Three charges in a plane, odd under reflection: a lower bound from the local energy, built term by term

Particles 1, 2 and 3 move in the xy plane with masses 1, 10 and 2 and charges −1, −1 and 1.5, and their centre of mass is at rest. The distances of 1 and 2 from 3 are a and b, and from each other u. Throughout, ∇² stands for Σ∇ᵢ²/mᵢ and ∇f·∇g for Σ∇ᵢf·∇ᵢg/mᵢ, summed over the moving particles. E is the lowest level with orbital angular momentum 0 whose spatial wave function is odd under y → −y. In units with ħ = 1, in which the Coulomb energy of unit charges at unit distance is 1,
  H = −∇²/2 + V, with V = −3/(2a) − 3/(2b) + 1/u.
A large variational calculation gives E ≈ −0.88416 (computed), and the continuum for this symmetry starts at −5/6 (the symmetry rules out s orbitals). The task is to prove a lower bound without a basis set.

The configurations are |a − b| ≤ u ≤ a + b. The cosines of the triangle's angles at 1, 2 and 3 are c₁ = (a² + u² − b²)/(2au), c₂ = (b² + u² − a²)/(2bu) and c = (a² + b² − u²)/(2ab). The Cartesian coordinates x₁, y₁, x₂, y₂ are measured from 3. The lowest state is unique and has no nodes beyond those that its symmetry forces, so it is χ times a function of a, b and u, where χ = x₁y₂ − y₁x₂. As ∇²χ = 0, ∇²(χf) = χΔf, where Δf = ∇²f + 2∇χ·∇f/χ. Then
  |∇a|² = 3/2, |∇b|² = 3/5, |∇u|² = 11/10, ∇a·∇b = c/2, ∇a·∇u = c₁, ∇b·∇u = c₂/10, Δa = 9/(2a), Δb = 9/(5b), Δu = 33/(10u).

The local energy of φ = χ exp(−S) is
  W = Hφ/φ = V + ΔS/2 − |∇S|²/2.
For any state ψ of this form, integration by parts gives ⟨ψ|H − W|ψ⟩ = ∫|∇ψ − ψ∇φ/φ|²/2 ≥ 0, so E ≥ inf W (Barta's inequality). Here S must be finite inside the region. It may have cusps, but no kink across a surface, which would add a delta function to W. W is concave in the coefficients of S, so optimizing them is a convex problem with one constraint for each configuration, and only a few constraints are active. Adding a multiple of f to S changes W at the rate Δf/2 − ∇S·∇f. It can raise the best bound by at most its coefficient times the sum of these rates, weighted by the active constraints' Lagrange multipliers. Limits are for ε → 0⁺. Where W diverges, the constraint is that its leading coefficient is not negative, and the rates are those of that coefficient. The rates use the printed coefficients. Multipliers and optimized values are only computed. The multipliers add up to 1, apart from those where W diverges, and negligible ones are left out. “Proved” means that W ≥ the bound, with its denominators cleared, was verified rigorously for all configurations by Bernstein subdivision. Proved bounds are rounded down, and the gaps and their percentages come from the bounds and E as printed.

Start with S = αa + βb + γu, for which
  W = 3(3α − 2)/(4a) + 3(3β − 5)/(10b) + (33γ + 20)/(20u) − 3α²/4 − 3β²/10 − 11γ²/20 − αβc/2 − αγc₁ − βγc₂/10.
With γ = 0, β = 1.67 and α = 0.67, E ≥ −1.74 is proved, which leaves a gap of 0.86 to the computed E.
At the optimum, the active constraints are:
  (1) a = 1/ε + 2, b = 2, u = 1/ε (particle 1 far away, in line on the same side of 3): W → −3α²/4 − αβ/2 − αγ − 3β²/10 + βγ/10 − 11γ²/20 + 9β/20 − 3/4, multiplier 0.5
  (2) a = 2, b = 1/ε + 2, u = 1/ε (particle 2 far away, in line on the same side of 3): W → −3α²/4 − αβ/2 + αγ − 3β²/10 − βγ/10 − 11γ²/20 + 9α/8 − 3/4, multiplier 0.5
  (3) a = 2 + ε, b = ε, u = 2 (particle 2 at 3, in line on the same side of 3): εW → 0.9β − 1.5, multiplier 1.2
  (4) a = ε, b = 2 + ε, u = 2 (particle 1 at 3, in line on the same side of 3): εW → 9α/4 − 3/2, multiplier 0.56
Constraint (1) lies on a = 1/ε + ℓ, b = ℓ, u = 1/ε for some ℓ, where
  W → 3(3β − 5)/(10ℓ) − 3(α + β/3 + 2γ/3)²/4 − 13(β − γ)²/60.

Each new term comes from a scan of simple ones, with constants sized from the variational wave function. Every candidate in turn is added, with all the coefficients roughly optimized, and one is picked by how much of the gap it closes, with a penalty for a long Δf. The other candidates shown are sampled afterwards, favouring those that gain, but leaving out any that beat it or nearly tie. Pairs of the candidates shown are tried too, though some may be skipped. A pair is kept only if it looks clearly better than those tried that include the term picked and have no tiny coefficient. The search also tries dropping a term that it added earlier, or changing any constant in it. These tries are reported only when they are adopted.

Round 1. About 200 candidates are tried for a term δf, including these:
  f = (a − b)³/(2 + u)², Δf = 27(a − b)²/(2a(2 + u)²) − 27(a − b)²/(5b(2 + u)²) + 3(21 − 10c)(a − b)/(5(2 + u)²) − 33(a − b)³/(5u(2 + u)³) + 6(a − b)²(c₂ − 10c₁)/(5(2 + u)³) + 33(a − b)³/(5(2 + u)⁴).
  f = a²/(b + u), Δf = 12/(b + u) − 9a²/(5b(b + u)²) − 33a²/(10u(b + u)²) − 2a(c + 2c₁)/(b + u)² + a²(17 + 2c₂)/(5(b + u)³).
  f = ln(20 + a² + b²), Δf = 2(840 + 22a² + 31b² + 5u²)/(5(20 + a² + b²)²).
  f = ab/(a + b), Δf = (18a⁴ + 16a³b + 25ab³ − 10abu² + 45b⁴)/(10ab(a + b)³).
One more from the sample is left out, because its weighted sum of rates is unreliable.
With all the coefficients optimized again:
  f | rates at (1), (2), (3), (4) | weighted sum | best δ | bound
  (a − b)³/(2 + u)² | −1.9, 2.9, −0.68, 1.7 | 0.64 | no gain (meaning under about 1% of what is left to gain)
  a²/(b + u) | −2.3, 0, −0.9, 0 | −2.2 | −0.26 | −1.30
  ln(20 + a² + b²) | 0, 0, 0, 0 | 0 | no gain
  ab/(a + b) | −0.89, −0.72, 0.9, 2.3 | 1.6 | 0.27 | −1.41
Keep a²/(b + u), so that S = αa + βb + γu + δa²/(b + u).
With δ = −0.26, γ = 0.46, β = 1.44 and α = 0.67, E ≥ −1.32 is proved, which leaves a gap of 0.44.
At the optimum, the active constraints are:
  (1) a = 1/ε, b = 1/ε² + 1/ε, u = 1/ε² (both far away, in line on the same side of 3): W → −3α²/4 − αβ/2 + αγ − 3β²/10 − βγ/10 − 11γ²/20, multiplier 0.74
  (2) a = 1/ε², b = 1/ε² + 1/ε, u = 1/ε (both far away, in line on the same side of 3): W → −0.75α² − 0.5αβ + αγ − 3.5αδ − 0.3β² − 0.1βγ − 0.3βδ − 0.55γ² + 3.2γδ − 4.95δ², multiplier 0.23
  (3) a = 1.8/ε, b = 1.2/ε, u = 1/ε (both far away, 32° apart as seen from 3): multiplier 0.03
  (4) a = ε, b = 2 + ε, u = 2 (particle 1 at 3, in line on the same side of 3): εW → 9α/4 − 3/2, multiplier 0.33
  (5) a = ε, b = 0.1ε, u = 1.1ε (both at 3, in line on opposite sides of 3): εW → 9α/4 + 9β + 3γ/2 − 815δ/432 − 343/22, multiplier 0.14

Round 2. About 190 candidates are tried for a term ηf, including these:
  f = (a − b)²/(2 + u), Δf = 9(a − b)/(a(2 + u)) − 18(a − b)/(5b(2 + u)) + (21 − 10c)/(5(2 + u)) − 33(a − b)²/(10u(2 + u)²) + 2(a − b)(c₂ − 10c₁)/(5(2 + u)²) + 11(a − b)²/(5(2 + u)³).
  f = (b − u)²/(20 + b + u), Δf = 18(b − u)/(5b(20 + b + u)) − 33(b − u)/(5u(20 + b + u)) + (17 − 2c₂)/(5(20 + b + u)) − 9(b − u)²/(5b(20 + b + u)²) − 33(b − u)²/(10u(20 + b + u)²) + 2(b − u)/(20 + b + u)² + (17 + 2c₂)(b − u)²/(5(20 + b + u)³).
  f = ln(3 + b), Δf = 9/(5b(3 + b)) − 3/(5(3 + b)²).
  f = b²/(10 + a + u), Δf = 24/(5(10 + a + u)) − 9b²/(2a(10 + a + u)²) − 33b²/(10u(10 + a + u)²) − 2b(5c + c₂)/(5(10 + a + u)²) + 2b²(13 + 10c₁)/(5(10 + a + u)³).
  f = ln(3 + b + u), Δf = 9/(5b(3 + b + u)) + 33/(10u(3 + b + u)) − (17 + 2c₂)/(10(3 + b + u)²).
One more from the sample is left out, because its weighted sum of rates is unreliable.
With all the coefficients optimized again:
  f | rates at (1), (2), (3), (4), (5) | weighted sum | best η | bound
  (a − b)²/(2 + u) | 0.02, −0.81, −0.29, −2.3, 0 | −0.94 | no gain
  (b − u)²/(20 + b + u) | 0, 1.3, −0.024, 0, 0 | 0.30 | no gain
  ln(3 + b) | 0, 0, 0, 0, 3 | 0.42 | 2.4 | −1.00
  b²/(10 + a + u) | −1.2, −1.2, −0.46, −0.063, 0 | −1.2 | −0.14 | −1.23
  ln(3 + b + u) | 0, 0, 0, 0, 3.5 | 0.49 | 1.3 | −1.18
Keep ln(3 + b), so that S = αa + βb + γu + δa²/(b + u) + η ln(3 + b).
With η = 2.4, δ = −0.34, γ = 0.01, β = 0.8 and α = 0.761, E ≥ −0.999 is proved, which leaves a gap of 0.11.
At the optimum, the active constraints are:
  (1) a = 7.78, b = 0.96, u = 7.66 (79° apart as seen from 3): multiplier 0.891
  (2) a = 0.77, b = 3.15, u = 2.38 (in line on the same side of 3): multiplier 0.1
  (3) a = 0.1, b = 0.05, u = 0.15 (in line on opposite sides of 3): multiplier 0.009

Round 3. About 190 candidates are tried for a term ζf, including these:
  f = ln(30 + a − b + u), Δf = 9/(2a(30 + a − b + u)) − 9/(5b(30 + a − b + u)) + 33/(10u(30 + a − b + u)) − (16 − 5c + 10c₁ − c₂)/(5(30 + a − b + u)²).
  f = u²/(3 + a + b)², Δf = 44/(5(3 + a + b)²) − 9u²/(a(3 + a + b)³) − 18u²/(5b(3 + a + b)³) − 4u(10c₁ + c₂)/(5(3 + a + b)³) + 3u²(21 + 10c)/(5(3 + a + b)⁴).
  f = b²/(5 + a + b + u), Δf = 24/(5(5 + a + b + u)) − 9b²/(2a(5 + a + b + u)²) − 33b²/(10u(5 + a + b + u)²) − b(21 + 10c + 2c₂)/(5(5 + a + b + u)²) + 2b²(16 + 5c + 10c₁ + c₂)/(5(5 + a + b + u)³).
  f = ln(5 + a − b + u), Δf = 9/(2a(5 + a − b + u)) − 9/(5b(5 + a − b + u)) + 33/(10u(5 + a − b + u)) − (16 − 5c + 10c₁ − c₂)/(5(5 + a − b + u)²).
  f = (a − b)³/(2 + u)².
  f = (b − u)²/(2 + a)², Δf = 18(b − u)/(5b(2 + a)²) − 33(b − u)/(5u(2 + a)²) + (17 − 2c₂)/(5(2 + a)²) − 9(b − u)²/(a(2 + a)³) + 4(2c₁ − c)(b − u)/(2 + a)³ + 9(b − u)²/(2 + a)⁴.
  f = u²/(2 + u), Δf = 44/(5(2 + u)) − 77u/(10(2 + u)²) + 11u²/(5(2 + u)³).
With all the coefficients optimized again:
  f | rates at (1), (2), (3) | weighted sum | best ζ | bound
  ln(30 + a − b + u) | −0.013, 0.11, 0.52 | 0.0041 | 5.0 | −0.985
  u²/(3 + a + b)² | 0.017, 0.17, 0.34 | 0.035 | 0.32 | −0.990
  b²/(5 + a + b + u) | 0.020, −0.56, 0.43 | −0.034 | −0.26 | −0.991
  ln(5 + a − b + u) | −0.034, 0.67, 2.9 | 0.063 | 1.2 | −0.964
  (a − b)³/(2 + u)² | −0.035, 2.2, 0.11 | 0.19 | 0.018 | −0.994
  (b − u)²/(2 + a)² | 0.029, −0.45, −0.084 | −0.020 | no gain
  u²/(2 + u) | −0.22, 1.0, 1.8 | −0.080 | −0.14 | −0.991
Keep ln(5 + a − b + u), so that S = αa + βb + γu + δa²/(b + u) + η ln(3 + b) + ζ ln(5 + a − b + u).
With ζ = 1.2, η = 1.2, δ = −0.21, γ = 0, β = 1.32 and α = 0.44, E ≥ −0.966 is proved, which leaves a gap of 0.082.
At the optimum, the active constraints are:
  (1) a = 4.41, b = 0.96, u = 4.31 (78° apart as seen from 3): multiplier 0.948
  (2) a = 0.6, b = 8.8, u = 8.2 (in line on the same side of 3): multiplier 0.05
  (3) a = 1/ε, b = 2, u = 1/ε + 2 (particle 1 far away, in line on opposite sides of 3): multiplier 0.002
  (4) a = ε, b = 0.12ε, u = 1.12ε (both at 3, in line on opposite sides of 3): the coefficient of 1/ε in W, multiplier 0.017
Constraint (3) lies on a = 1/ε, b = ℓ, u = 1/ε + ℓ for some ℓ, where
  W → 3(3β − 3δ − 5)/(10ℓ) + 9η/(10ℓ(3 + ℓ)) − 3η/(10(3 + ℓ)²) − 3(α − β/3 + 2γ/3 + 5δ/3 − η/(3(3 + ℓ)))²/4 − 13(β + γ − 2δ + η/(3 + ℓ))²/60.

Round 4. About 190 candidates are tried for a term κf, including these:
  f = a/(20 + b + u), Δf = 9/(2a(20 + b + u)) − (c + 2c₁)/(20 + b + u)² − 9a/(5b(20 + b + u)²) − 33a/(10u(20 + b + u)²) + a(17 + 2c₂)/(5(20 + b + u)³).
  f = u(a − b)/(3 + a + b).
  f = (b − u)/(3 + b + u), Δf = 9/(5b(3 + b + u)) − 33/(10u(3 + b + u)) − 9(b − u)/(5b(3 + b + u)²) − 33(b − u)/(10u(3 + b + u)²) + 1/(3 + b + u)² + (17 + 2c₂)(b − u)/(5(3 + b + u)³).
  f = ln(3 + b + u).
  f = ln(30 + a − b + u).
  f = (b − u)²/(20 + b + u)³.
With all the coefficients optimized again:
  f | rates at (1), (2), (3), (4) | weighted sum | best κ | bound
  a/(20 + b + u) | −0.0072, 0.066, 0, 0.11 | −0.0017 | no gain
  u(a − b)/(3 + a + b) | 0.057, 2.2, 0.82, 0 | 0.17 | 0.0089 | −0.963
  (b − u)/(3 + b + u) | −0.013, −0.070, 0, 2.0 | 0.018 | 1.1 | −0.949
  ln(3 + b + u) | −0.030, −0.026, 0, 3.0 | 0.021 | 0.20 | −0.963
  ln(30 + a − b + u) | −0.0057, 0.13, 0, −0.13 | −0.0011 | −3.2 | −0.962
  (b − u)²/(20 + b + u)³ | 0.00011, −0.0000034, 0, 0 | 0.00010 | 190 | −0.955
Keep (b − u)/(3 + b + u), so that S = αa + βb + γu + δa²/(b + u) + η ln(3 + b) + ζ ln(5 + a − b + u) + κ(b − u)/(3 + b + u).
With κ = 1.1, ζ = 1.5, η = 0.3, δ = −0.19, γ = 0.04, β = 1.39 and α = 0.38, E ≥ −0.951 is proved, which leaves a gap of 0.067.
At the optimum, the active constraints are:
  (1) a = 4.01, b = 0.89, u = 3.92 (78° apart as seen from 3): multiplier 0.9294
  (2) a = 1.06, b = 20.11, u = 19.55 (57° apart as seen from 3): multiplier 0.07
  (3) a = 0.3, b = 1/ε, u = 1/ε + 0.3 (particle 2 far away, in line on opposite sides of 3): multiplier 0.0006
  (4) a = 1/ε + ε, b = ε, u = 1/ε (particle 2 at 3, particle 1 far away, in line on the same side of 3): εW → 0.9β − 0.9δ + 0.3η − 1.5, multiplier 0.051
  (5) a = ε, b = 0.28ε, u = 1.28ε (both at 3, in line on opposite sides of 3): the coefficient of 1/ε in W, multiplier 0.0067
Constraint (3) lies on a = ℓ, b = 1/ε, u = 1/ε + ℓ for some ℓ, where
  W → 3(3α − 2)/(4ℓ) − 13(β + γ)²/60 + 9ζ/(4ℓ(5 + 2ℓ)) − 3ζ/(5 + 2ℓ)² − 3(α − β/3 + 2γ/3 + 2ζ/(5 + 2ℓ))²/4.

Round 5. About 190 candidates are tried for a term νf, including these:
  f = (b − u)²/(3 + b + u)³, Δf = 18(b − u)/(5b(3 + b + u)³) − 33(b − u)/(5u(3 + b + u)³) + (17 − 2c₂)/(5(3 + b + u)³) − 27(b − u)²/(5b(3 + b + u)⁴) − 99(b − u)²/(10u(3 + b + u)⁴) + 6(b − u)/(3 + b + u)⁴ + 6(17 + 2c₂)(b − u)²/(5(3 + b + u)⁵).
  f = (b − u)/(2 + a), Δf = 9/(5b(2 + a)) − 33/(10u(2 + a)) − 9(b − u)/(2a(2 + a)²) + (2c₁ − c)/(2 + a)² + 3(b − u)/(2 + a)³.
  f = bu/(3 + b + u)², Δf = 33b/(10u(3 + b + u)²) + 9u/(5b(3 + b + u)²) + c₂/(5(3 + b + u)²) − b(55 + 2c₂)/(5(3 + b + u)³) − 2u(15 + c₂)/(5(3 + b + u)³) + 3bu(17 + 2c₂)/(5(3 + b + u)⁴).
  f = (u − a)²/(0.5 + b), Δf = −9(u − a)/(a(0.5 + b)) + 33(u − a)/(5u(0.5 + b)) + 2(13 − 10c₁)/(5(0.5 + b)) − 9(u − a)²/(5b(0.5 + b)²) + 2(5c − c₂)(u − a)/(5(0.5 + b)²) + 6(u − a)²/(5(0.5 + b)³).
  f = u²/(3 + a + b), Δf = 44/(5(3 + a + b)) − 9u²/(2a(3 + a + b)²) − 9u²/(5b(3 + a + b)²) − 2u(10c₁ + c₂)/(5(3 + a + b)²) + u²(21 + 10c)/(5(3 + a + b)³).
  f = au/(a + b + u), Δf = 33a/(10u(a + b + u)) + 9u/(2a(a + b + u)) + 2c₁/(a + b + u) − a(55 + 20c₁ + 2c₂)/(10(a + b + u)²) − 9au/(5b(a + b + u)²) − u(15 + 2c + 4c₁)/(2(a + b + u)²) + 2au(16 + 5c + 10c₁ + c₂)/(5(a + b + u)³).
With all the coefficients optimized again:
  f | rates at (1), (2), (3), (4), (5) | weighted sum | best ν | bound
  (b − u)²/(3 + b + u)³ | 0.0046, 0.0000081, 0, 0, 0 | 0.0043 | 7.0 | −0.929
  (b − u)/(2 + a) | −0.0080, −0.39, 0.94, 0, 0.96 | −0.028 | no gain
  bu/(3 + b + u)² | −0.0097, −0.00078, 0, 0, 0 | −0.0091 | −4.7 | −0.923
  (u − a)²/(0.5 + b) | 0.45, −0.91, −15, 0, 0 | 0.35 | 0.017 | −0.945
  u²/(3 + a + b) | 0.12, 0.024, −8.6, −0.9, 0 | 0.062 | no gain
  au/(a + b + u) | −0.0250, 0.446, 3.39, −0.225, 0.310 | 0.00062 | no gain
Keep bu/(3 + b + u)², so that S = αa + βb + γu + δa²/(b + u) + η ln(3 + b) + ζ ln(5 + a − b + u) + κ(b − u)/(3 + b + u) + νbu/(3 + b + u)².
With ν = −4.7, κ = 2.2, ζ = 2, η = 0.5, δ = −0.17, γ = 0.05, β = 1.405 and α = 0.322, E ≥ −0.925 is proved, which leaves a gap of 0.041.
At the optimum, the active constraints are:
  (1) a = 4.53, b = 0.86, u = 4.31 (70° apart as seen from 3): multiplier 0.75
  (2) a = 1/ε, b = 1.3, u = 1/ε + 1.3 (particle 1 far away, in line on opposite sides of 3): multiplier 0.1
  (3) a = 2.1, b = 10, u = 9.1 (59° apart as seen from 3): multiplier 0.08
  (4) a = 8.48, b = 0.27, u = 8.75 (in line on opposite sides of 3): multiplier 0.04
  (5) a = 0.6, b = 1/ε, u = 1/ε + 0.6 (particle 2 far away, in line on opposite sides of 3): multiplier 0.02
  (6) a = 0.4, b = 1, u = 0.6 (in line on the same side of 3): multiplier 0.01

Round 6. About 190 candidates are tried for a term τf, including these:
  f = ln(10 + (a − b)²), Δf = 9(a − b)/(a(10 + (a − b)²)) − 18(a − b)/(5b(10 + (a − b)²)) + (21 − 10c)/(5(10 + (a − b)²)) + 2(10c − 21)(a − b)²/(5(10 + (a − b)²)²).
  f = (a − b)²/(2 + u).
  f = 1/(50 + a + u), Δf = −9/(2a(50 + a + u)²) − 33/(10u(50 + a + u)²) + 2(13 + 10c₁)/(5(50 + a + u)³).
  f = a/(20 + b + u).
With all the coefficients optimized again:
  f | rates at (1), (2), (3), (4), (5), (6) | weighted sum | best τ | bound
  ln(10 + (a − b)²) | −0.093, 0, −0.18, −0.38, 0, −0.36 | −0.10 | −0.18 | −0.912
  (a − b)²/(2 + u) | −0.16, 2.4, −0.93, −2.1, −5.5, −1.8 | −0.17 | −0.026 | −0.921
  1/(50 + a + u) | 0.000080, 0, 0.000030, −0.000068, 0, −0.0028 | 0.000032 | 230 | −0.919
  a/(20 + b + u) | −0.011, 0, −0.00042, 0.0042, 0, 0.17 | −0.0064 | −4.3 | −0.909
Keep a/(20 + b + u), so that S = αa + βb + γu + δa²/(b + u) + η ln(3 + b) + ζ ln(5 + a − b + u) + κ(b − u)/(3 + b + u) + νbu/(3 + b + u)² + τa/(20 + b + u).
With τ = −4, ν = −6.6, κ = 2.7, ζ = 2.94, η = 0.76, δ = −0.116, γ = 0.03, β = 1.443 and α = 0.283, E ≥ −0.911 is proved, which leaves a gap of 0.027.

In all, S = 0.283a + 1.443b + 0.03u − 0.116a²/(b + u) + 0.76 ln(3 + b) + 2.94 ln(5 + a − b + u) + 2.7(b − u)/(3 + b + u) − 6.6bu/(3 + b + u)² − 4a/(20 + b + u)
gives E ≥ −0.911. The gap is 3.1% of the first one, and 53% of the binding energy. Optimized, all the terms give −0.909, and leaving out one that was added earlier would give:
  without a²/(b + u): −0.998
  without ln(3 + b): −0.929
  without ln(5 + a − b + u): −0.992
  without (b − u)/(3 + b + u): −0.957
  without bu/(3 + b + u)²: −0.948